The order of the low levels of Li₂H⁵⁺ (equilateral triangle, R = 0.6 bohr)

Two electrons move in the continuum around fixed nuclei: Li(1), Li(2) and H form an equilateral triangle of side R, where R = 0.6. In atomic units Ĥ = h₁ + h₂ + 1/r₁₂, with h = −∇²/2 − 3/r_Li(1) − 3/r_Li(2) − 1/r_H. Energies omit the nuclear repulsion, 2·3/0.6 + 9/0.6 = 25. The point group is C2v, with Li(1) at (0, 0.30, −0.07), Li(2) at (0, −0.30, −0.07) and H at (0, 0, 0.45). Levels are numbered 1¹A₁, 2¹A₁, … in each sector. How much of their order can be proved?

Bounds are rounded outwards (lower ones down, upper ones up). Gaps come from the printed numbers.

The states of h below −1.94 are counted by the eigenvalues above 1 of its Birman–Schwinger kernel. Expanding that in 1518 Sturmians, with a bound on the rest, shows that eigenvalue number 15 is at most 0.918, so there are only 14: 7×a₁ + 3×b₂ + 3×b₁ + a₂. Gaussian orbitals |i⟩ approximate those, and 4×a₁ + 2×b₂ + a₂ + 2×b₁ more allow for correlation. Bounds on their residuals prove h ≥ Σ eᵢ|i⟩⟨i| − 1.94(1 − P), where P projects on all 23. These are the main ones used below, with their radius about the centre of charge, their mean inverse distance from each kind of centre (which shows where they sit) and their e:

orbital | √⟨r²⟩ | ⟨1/r_Li(1)⟩ | ⟨1/r_H⟩ | e
1a₁ | 0.479 | 2.72 | 1.87 | −12.195
1b₂ | 0.694 | 2.29 | 1.40 | −7.238
2a₁ | 0.886 | 1.36 | 1.84 | −5.547
1b₁ | 0.957 | 1.28 | 1.18 | −5.063
3a₁ | 1.3 | 1.04 | 0.89 | −4.203
2b₂ | 1.7 | 0.87 | 0.74 | −2.966

Without repulsion a configuration has its bare energy, the sum of its e. A state with an electron outside P is only known to lie above −12.195 − 1.94 = −14.135, a ceiling on every bound from these orbitals. Bazley's projection restores part of the repulsion: by Cauchy–Schwarz, 1/r₁₂ is at least the operator that is (Q r₁₂ Q)⁻¹ on a set Q of configurations and 0 elsewhere, so that replacement lowers every level. Here Q holds all 529 products, and the true Ĥ in the same space gives upper bounds (9.6 s). Each gap is relative to the level's distance below the one-electron ion at −12.194.

level | leading configuration (uncertified) | its bare energy | lower | upper | gap
1¹A₁ | (1a₁)² 99% | −12.195 − 12.195 = −24.390 | −22.483 | −22.348 | 1.3%
1³B₂ | 1a₁ 1b₂ over 99% | −12.195 − 7.238 = −19.433 | −18.190 | −18.160 | 0.50%
1¹B₂ | 1a₁ 1b₂ 97% | −12.195 − 7.238 = −19.433 | −17.595 | −17.423 | 3.3%
1³A₁ | 1a₁ 2a₁ 99% | −12.195 − 5.547 = −17.742 | −16.627 | −16.604 | 0.52%
2¹A₁ | 1a₁ 2a₁ 97% | −12.195 − 5.547 = −17.742 | −16.397 | −16.320 | 1.9%
1³B₁ | 1a₁ 1b₁ 99% | −12.195 − 5.063 = −17.258 | −16.188 | −16.166 | 0.55%
1¹B₁ | 1a₁ 1b₁ 97% | −12.195 − 5.063 = −17.258 | −16.015 | −15.952 | 1.7%
2³A₁ | 1a₁ 3a₁ 98% | −12.195 − 4.203 = −16.398 | −15.568 | −15.552 | 0.48%
3¹A₁ | 1a₁ 3a₁ 96% | −12.195 − 4.203 = −16.398 | −15.456 | −15.402 | 1.7%
2³B₂ | 1a₁ 2b₂ 97% | −12.195 − 2.966 = −15.161 | −14.500 | −14.455 | 2.0%
2¹B₂ | 1a₁ 2b₂ 97% | −12.195 − 2.966 = −15.161 | −14.439 | −14.341 | 4.6%

The same calculation puts every other level at −14.331 or above, so exactly 6·1 + 5·3 = 21 states lie lower, counting each level's spin and spatial degeneracy. The proved order is 1¹A₁ < 1³B₂ < 1¹B₂ < 1³A₁ < 2¹A₁ < 1³B₁ < 1¹B₁ < 2³A₁ < 3¹A₁ < 2³B₂ < 2¹B₂.

Separate Temple–Lehmann bounds with correlated Gaussians narrow 1¹A₁ to [−22.35586021, −22.35585156], 1³B₂ to [−18.1624061, −18.1623738], 1¹B₂ to [−17.4413273, −17.4412696], 2¹A₁ to [−16.32887, −16.32846] and 3¹A₁ to [−15.41292, −15.41242].

Where one configuration makes up at least half of both a triplet and a singlet of the same symmetry, the best of these enclosures test Hund's rule. The means are those of the pure configuration in each spin:

configuration | levels | ⟨r₁₂⟩ | ⟨1/r₁₂⟩ | singlet − triplet | lower level
1a₁ 1b₂ | 1³B₂, 1¹B₂ | 0.893, 0.638 | 1.30, 2.15 | [0.7210465, 0.7211365] | triplet
1a₁ 2a₁ | 1³A₁, 2¹A₁ | 1.00, 0.864 | 1.17, 1.52 | [0.27513, 0.29854] | triplet
1a₁ 1b₁ | 1³B₁, 1¹B₁ | 1.04, 0.929 | 1.13, 1.40 | [0.151, 0.236] | triplet
1a₁ 3a₁ | 2³A₁, 3¹A₁ | 1.33, 1.30 | 0.871, 1.06 | [0.13908, 0.15558] | triplet
1a₁ 2b₂ | 2³B₂, 2¹B₂ | 1.69, 1.68 | 0.716, 0.816 | [0.016, 0.159] | triplet